Stability against breakup of charges (−1, −1, +2, −1) of masses (5, 5, 1.5, 1) in a plane

Four point charges move in a continuous plane, with H = Σ pᵢ²/2mᵢ + Σᵢ<ⱼ qᵢqⱼ/rᵢⱼ and ħ = 1. Particles 1 to 4 have charges −1, −1, +2, −1 and masses 5, 5, 1.5, 1. E is the bottom of the spectrum, at zero total momentum, with identical particles symmetric in space. Labels such as 13 name groups of particles. Is there a bound state, and by how much?

All bounds are rounded outwards (lower ones down, upper ones up). Percentages come from the printed numbers and, except the first trial function's, are rounded down.

By the HVZ theorem the continuum starts at the lowest breakup into two fragments. A trial energy proves binding only against lower bounds on those. A fragment with no attraction counts as 0, and a pair with attraction −g/r and ν = 1/mᵢ + 1/mⱼ has −2g²/ν. Triples are bounded below by a verified local energy (Barta) or by their pairs. Upper bounds come from Gaussians or from their own breakups. Rounded outwards:
13, 23: g = 2, ν = 13/15, energy [−9.2308, −9.2307]
34: g = 2, ν = 5/3, energy −4.8
123: [−14.7486, −14.6674], at least 58% below its pair 13
134, 234: [−11.1922, −11.1482], at least 20% below its pair 13

The breakups, up to symmetry, are:
fragments | their charges | energy
123 + 4 | 0, −1 | [−14.7486, −14.6674]
134 + 2 | 0, −1 | [−11.1922, −11.1482]
13 + 24 | +1, −2 | [−9.2308, −9.2307]
12 + 34 | −2, +1 | −4.8
124 + 3 | −3, +2 | 0
The lowest is 123 + 4.

A first trial function is exp(−Σ aᵢⱼrᵢⱼ²), with a₁₃ = a₂₃ = 5.7, a₃₄ = 0.015 and the rest zero. Its kinetic energy is Σaν ≈ (2 × 5.7 × 13/15 + 0.015 × 5/3) ≈ 9.91. Each ⟨1/r⟩ is √(2π/Ω), where Ω is the pair's resistance in a network of conductances aᵢⱼ: Ω₁₂ = 0.3509, Ω₁₃ = Ω₂₃ = 0.1754, Ω₁₄ = Ω₂₄ = 66.84, Ω₃₄ = 66.67. The potential energy is 4.232 − 4 × 5.985 + 2 × 0.3066 − 2 × 0.3070 ≈ −19.71. The total, about −9.80, is 34% short of −14.7486.

Sums of such Gaussians, symmetrized and with every aᵢⱼ locally optimized as a random search adds terms, under a growing cap on their widths, give in ball arithmetic the upper bounds U. Margins are relative, and rounded down.
Gaussians | U | margin below −14.7486 | below −14.6674 (no proof) | seconds
1 | −12.04 | −18.4% | −18.0% | 0.07
3 | −14.27 | −3.25% | −2.71% | 0.2
8 | −14.62 | −0.872% | −0.324% | 0.7
20 | −14.6628 | −0.582% | −0.0314% | 1.6
60 | −14.6686 | −0.543% | 0.00818% | 3.4
200 | −14.6701 | −0.533% | 0.0184% | 13

The best U is 0.0027 below the fragments' own upper bound, but two upper bounds prove nothing. Binding stays unproved until 123 + 4 can be shown to lie above −14.6701. A separate splitting of H into triples gives E ≥ −15.321, so the binding energy is at most 0.654.

In the last trial state (⟨1/r⟩ is rounded so as to raise the energy, and ⟨r⟩ is uncertified):
pairs | qᵢqⱼ | ⟨1/r⟩ | ⟨r⟩ | ⟨r⟩ of the pair alone
12 | +1 | 5.1615 | 0.295 | –
13, 23 | −2 | 8.6139 | 0.232 | 0.217
14, 24 | +1 | 0.30942 | 8.62 | –
34 | −2 | 0.33241 | 8.62 | 0.417